A correlation in the two-species Widom–Rowlinson gas on the square–hexagon–dodecagon lattice

The infinite square–hexagon–dodecagon lattice has sites A to L in each cell (x,y). The bonds are A–B, A–C, A–L(0,−1), B–D, B–K(1,−1), C–D, C–E, D–F, E–G, E–H, F–I, F–J, G–J(−1,0), G–K, H–I, H–K, I–L, J–L and their translates, where a bare letter means cell 0. Each site is empty (0, with n = 0) or holds a particle a or b (n = 1). cᵢⱼ is 1 for two particles of different species and otherwise 0. The Boltzmann weight has a factor (1 − cᵢⱼ) for each bond and (1/3)^nᵢ for each site. Bound ⟨nᵢnⱼ⟩ on sites B and C, averaged over the lattice's symmetries, in any periodic Gibbs state.

Bounds are rounded outwards (lower ones down, upper ones up), and the gaps between them come from the printed numbers.

Averaging over lattice symmetries and permuting the species keeps a state Gibbs. In a Gibbs state any finite set of free sites has Boltzmann probabilities given its boundary (the Dobrushin–Lanford–Ruelle equations), but the boundary's distribution is unknown. So any quantity's average lies between its least and greatest conditional mean, and terms that average to zero by symmetry may be added to it first. The tables give these conditional means, with one boundary state for each distinct row of means, and in each ⟨X⟩ is the wanted average. Boundary states that break an exclusion, or leave the free sites no allowed state, cannot occur and are left out.

Let site 0 = A be free, with the boundary 1 = B, 2 = C, 3 = L(0,−1). Take X = n₁n₂, Y = n₀ and V = n₁. By symmetry ⟨Y⟩ = ⟨V⟩.
boundary | odds 0:a:b | X | Y | V | X + (7/8)(Y − V)
000 | 3:1:1 | 0 | 2/5 | 0 | 7/20
00a | 3:1:0 | 0 | 1/4 | 0 | 0.219
0ab | 1:0:0 | 0 | 0 | 0 | 0
a00 | 3:1:0 | 0 | 1/4 | 1 | −0.656
a0b | 1:0:0 | 0 | 0 | 1 | −0.875
aa0 | 3:1:0 | 1 | 1/4 | 1 | 0.344
aab | 1:0:0 | 1 | 0 | 1 | 0.125
X is least at 000, 00a and three other rows, so ⟨X⟩ ≥ 0. X + (7/8)(Y − V) is greatest at 000, so ⟨X⟩ ≤ 7/20.

Let sites 0 = A and 1 = B be free, with the boundary 2 = C, 3 = L(0,−1), 4 = D, 5 = K(1,−1). Take X = (n₀n₄ + n₁n₂)/2, Y = (n₀ + n₁)/2 and V = (n₂ + n₄)/2. By symmetry ⟨Y⟩ = ⟨V⟩.
boundary | odds 00:0a:0b:a0:aa:b0:bb | X | Y | V | X + (17/52)(Y − V)
0000 | 9:3:3:3:1:3:1 | 0 | 8/23 | 0 | 0.114
000a | 9:3:0:3:1:3:0 | 0 | 11/38 | 0 | 0.095
00a0 | 9:3:0:3:1:3:0 | 7/38 | 11/38 | 1/2 | 3/26
00ab | 3:0:0:1:0:1:0 | 1/5 | 1/5 | 1/2 | 0.102
0a0a | 9:3:0:3:1:0:0 | 0 | 1/4 | 0 | 0.082
0a0b | 3:0:1:1:0:0:0 | 0 | 1/5 | 0 | 0.065
0aa0 | 9:3:0:3:1:0:0 | 1/8 | 1/4 | 1/2 | 0.043
0aab | 3:0:0:1:0:0:0 | 1/8 | 1/8 | 1/2 | 0.002
0ab0 | 3:0:1:1:0:0:0 | 1/10 | 1/5 | 1/2 | 0.002
a0a0 | 9:3:0:3:1:0:0 | 1/4 | 1/4 | 1 | 0.005
a0ab | 3:0:0:1:0:0:0 | 1/8 | 1/8 | 1 | −0.161
abab | 1:0:0:0:0:0:0 | 0 | 0 | 1 | −0.327
X is least at 0000, 000a and three other rows, so ⟨X⟩ ≥ 0. X + (17/52)(Y − V) is greatest at 00a0, so ⟨X⟩ ≤ 3/26.

Let sites 0 = A, 1 = B and 2 = C be free, with the boundary 3 = L(0,−1), 4 = D, 5 = K(1,−1), 6 = E. Take X = n₀n₄, Y = n₁n₂, V = n₀ and W = (n₁ + n₂ + n₃ + n₄ + n₅ + n₆)/6. By symmetry ⟨X⟩ = ⟨Y⟩ and ⟨V⟩ = ⟨W⟩.
boundary | X | Y | V | W | X − (41/48)(X − Y) − (10/39)(V − W) | X − (13/16)(X − Y) + (1/30)(V − W)
0000 | 0 | 14/107 | 32/107 | 38/321 | 0.065 | 0.11233
000a | 0 | 7/88 | 7/22 | 23/88 | 977/18304 | 0.067
00aa | 0 | 4/73 | 25/73 | 89/219 | 0.063 | 0.042
00ab | 0 | 1/24 | 1/3 | 29/72 | 0.0534 | 0.032
0a00 | 25/73 | 4/73 | 25/73 | 35/146 | 0.070 | 0.112
0a0a | 25/73 | 4/73 | 25/73 | 89/219 | 0.113 | 0.107
0a0b | 7/19 | 0 | 7/19 | 7/19 | 0.054 | 0.069
0aaa | 25/73 | 4/73 | 25/73 | 251/438 | 0.156 | 0.101
0aab | 7/19 | 0 | 7/19 | 61/114 | 0.096 | 0.064
0abb | 2/5 | 0 | 2/5 | 1/2 | 0.084 | 0.072
a000 | 0 | 1/7 | 16/91 | 53/182 | 0.152 | 0.112
a00a | 0 | 7/76 | 4/19 | 199/456 | 0.137 | 0.067
a00b | 0 | 1/12 | 1/6 | 31/72 | 0.139 | 0.059
a0aa | 0 | 1/16 | 1/4 | 7/12 | 0.139 | 0.040
a0ab | 0 | 1/20 | 1/5 | 23/40 | 0.139 | 0.028
a0bb | 0 | 1/19 | 3/19 | 65/114 | 0.151 | 0.029
aa00 | 1/4 | 1/16 | 1/4 | 5/12 | 0.133 | 0.092
aa0a | 1/4 | 1/16 | 1/4 | 7/12 | 0.175 | 0.087
aa0b | 1/4 | 0 | 1/4 | 13/24 | 0.111 | 0.037
aaaa | 1/4 | 1/16 | 1/4 | 3/4 | 0.218 | 0.081
aaab | 1/4 | 0 | 1/4 | 17/24 | 0.154 | 0.032
aabb | 1/4 | 0 | 1/4 | 2/3 | 0.143 | 0.033
ab00 | 3/19 | 1/19 | 3/19 | 23/57 | 0.131 | 0.064
ab0a | 1/5 | 0 | 1/5 | 8/15 | 0.115 | 0.026
ab0b | 3/19 | 1/19 | 3/19 | 65/114 | 0.174 | 0.059
abab | 1/5 | 0 | 1/5 | 7/10 | 0.157 | 0.021
abbb | 3/19 | 1/19 | 3/19 | 14/19 | 0.216 | 0.053
X − (41/48)(X − Y) − (10/39)(V − W) is least at 000a, so ⟨X⟩ ≥ 977/18304. X − (13/16)(X − Y) + (1/30)(V − W) is greatest at 0000, so ⟨X⟩ ≤ 0.1124.

Using every such identity gives a linear program for the boundary states' probabilities. Each row below adds one set of free sites, which replaces any that it contains. Gaps are relative to |⟨nᵢnⱼ⟩|, which is 0.0884 at the last row's midpoint.
region added | unknowns | ⟨nᵢnⱼ⟩ ≥ | ⟨nᵢnⱼ⟩ ≤ | gap | time
each single site | 14 | 0.000 | 0.348 | 394% | <0.01 s
A, B | 19 | 0.044 | 0.108 | 72% | <0.01 s
A, C | 38 | 0.044 | 0.101 | 64% | <0.01 s
L(0,−1), A | 63 | 0.044 | 0.100 | 63% | 0.01 s
A, B, C | 66 | 0.083 | 0.096 | 15% | 0.01 s
K(1,−1), A, B | 136 | 0.085 | 0.096 | 12% | 0.04 s
A, B, C, D | 112 | 0.085 | 0.096 | 12% | 0.02 s
A, B, C, D, E | 122 | 0.0872 | 0.0889 | 1.9% | 0.05 s
A, B, C, D, E, F | 151 | 0.0874 | 0.0889 | 1.7% | 0.1 s
A, B, C, D, E, G, H | 435 | 0.08816 | 0.08869 | 0.60% | 2 s

In row 8, the range is [0.0540, 0.1276] from one region and its own symmetries alone, [0.0865, 0.0899] with identities between single sites and [0.0871, 0.0891] with those between pairs. With the weight (1/3)^(nᵢ) changed to w^(nᵢ), row 8 gives [0.0273, 0.0275] at w = 1/8, [0.0498, 0.0503] at w = 1/5, [0.1272, 0.1317] at w = 1/2 and [0.1607, 0.1701] at w = 2/3.